Four bosons in a box with a barrier, in one dimension

Four bosons (ħ = m = 1) move in the continuum between hard walls at x = ±8, in the potential v(x) = 4χ[0.75, 1.25], where χ is 1 on its interval and 0 elsewhere. They have the softened dipolar repulsion w(r) = 2/(r² + 0.5625)^(3/2). E is the lowest level, and E′ the second level.

Bounds, including those on one-particle levels and Onsager's cost, are rounded outwards (lower ones down, upper ones up). Gaps come from the printed numbers.

The lowest one-particle levels are:
orbital | free wavenumber | energy to first order in v | certified at least
1 | (1/16)π | 0.019 + 0.240 | 0.058
2 | (1/8)π | 0.077 + 0.037 | 0.096
3 | (3/16)π | 0.173 + 0.172 | 0.235
4 | (1/4)π | 0.308 + 0.125 | 0.385
5 | (5/16)π | 0.482 + 0.079 | 0.532
6 | (3/8)π | 0.694 + 0.208 | 0.854
Dropping w gives E ≥ 4 × 0.058 = 0.232.

Onsager: w is positive definite, so the four particles with countercharges 0.3, 0.3, 0.2 and 0.2 at −5.5, −1.5, 3 and 6 have energy ≥ 0, self-terms included. In place of their repulsion, v gains 0.3w(|x + 5.5|) + 0.3w(|x + 1.5|) + 0.2w(|x − 3|) + 0.2w(|x − 6|), at a cost of ½(4 + 0.3² + 0.3² + 0.2² + 0.2²)w(0) + 0.04w(3) + 0.09w(4) + 0.06w(4.5) + 0.06w(7.5) + 0.06w(8.5) + 0.06w(11.5) ≤ 10.105. The new levels give E ≥ 4 × 0.462 − 10.105 = −8.257, worse than dropping w.

A preliminary trial state gives E ≤ 1.11. Bazley's inequality w ≥ P[P(w + c)⁻¹P]⁻¹P − c holds for any projection P and shift c > 0. If P keeps the orbital products with energy under the cutoff 1.11 + 6c, all others stay at or above 1.11, and a finite matrix gives the bound. Projected singly, the pairs in the orbitals (1,1,1,1), even or odd under exchange, would trade means for harmonic means:
pair | number | ⟨w⟩ | 1/⟨1/(w + 0.1)⟩ − 0.1
(1,1) even | 6 | 1.066 | 0.208
First order is about 0.232 + 6 × 1.066 ≈ 6.628. The cutoff 1.71 keeps 107 states and gives 1.026. The best trial state's main configurations in the first eight orbitals have these uncertified weights.
orbitals | energy | in that matrix's lowest state | in the best trial state
(1,1,2,2) | 2 × 0.058 + 2 × 0.096 = 0.308 | 0.3784 | 0.2685
(2,2,3,3) | 2 × 0.096 + 2 × 0.235 = 0.662 | 0.1687 | 0.1571
(1,1,4,4) | 2 × 0.058 + 2 × 0.385 = 0.886 | 0.1287 | 0.1542
(3,3,4,4) | 2 × 0.235 + 2 × 0.385 = 1.240 | 0.0406 | 0.0758
(1,2,2,5) | 0.058 + 2 × 0.096 + 0.532 = 0.782 | 0.0652 | 0.0621
(1,1,2,6) | 2 × 0.058 + 0.096 + 0.854 = 1.066 | 0.0417 | 0.0530
(1,4,4,5) | 0.058 + 2 × 0.385 + 0.532 = 1.360 | 0.0165 | 0.0324
all others | – | 0.1602 | 0.1969

Rayleigh–Ritz gives upper bounds, and gaps are relative to w's effect, 0.840.
c | cutoff | states | lower | upper | gap | time
0.1 | 1.71 | 107 | 1.026 | 1.106 | 9.5% | 50 ms
0.3 | 2.91 | 312 | 1.0652 | 1.0744 | 1.1% | 90 ms
0.7 | 5.31 | 1048 | 1.0710 | 1.0722 | 0.14% | 0.61 s
At the fixed cutoff 2.91, c = 0.015 gives 1.0528, c = 0.15 gives 1.0622, c = 0.3 gives 1.0652 and c = 0.33 gives only the omitted states' 2.91 − 6 × 0.33 = 0.93. Altogether 1.0710 ≤ E ≤ 1.0722.

The same method encloses the other states.
state | bound without w | main orbitals and weight | lower | upper | minus E
second level | 0.270 | (1,1,1,2), 21% | 1.3434 | 1.3451 | [0.2712, 0.2741]
third level | 0.308 | (1,2,2,3), 22% | 1.4322 | 1.4334 | [0.3600, 0.3624]

Other repulsions give:
w | E | E′ − E
0.2/(r² + 0.5625)^(3/2) | [0.5039, 0.5126] | [0.0194, 0.0391]
0.5/(r² + 0.5625)^(3/2) | [0.696, 0.713] | [0.055, 0.098]
1/(r² + 0.5625)^(3/2) | [0.877, 0.889] | [0.141, 0.176]
3/(r² + 0.5625)^(3/2) | [1.19768, 1.19854] | [0.33696, 0.33942]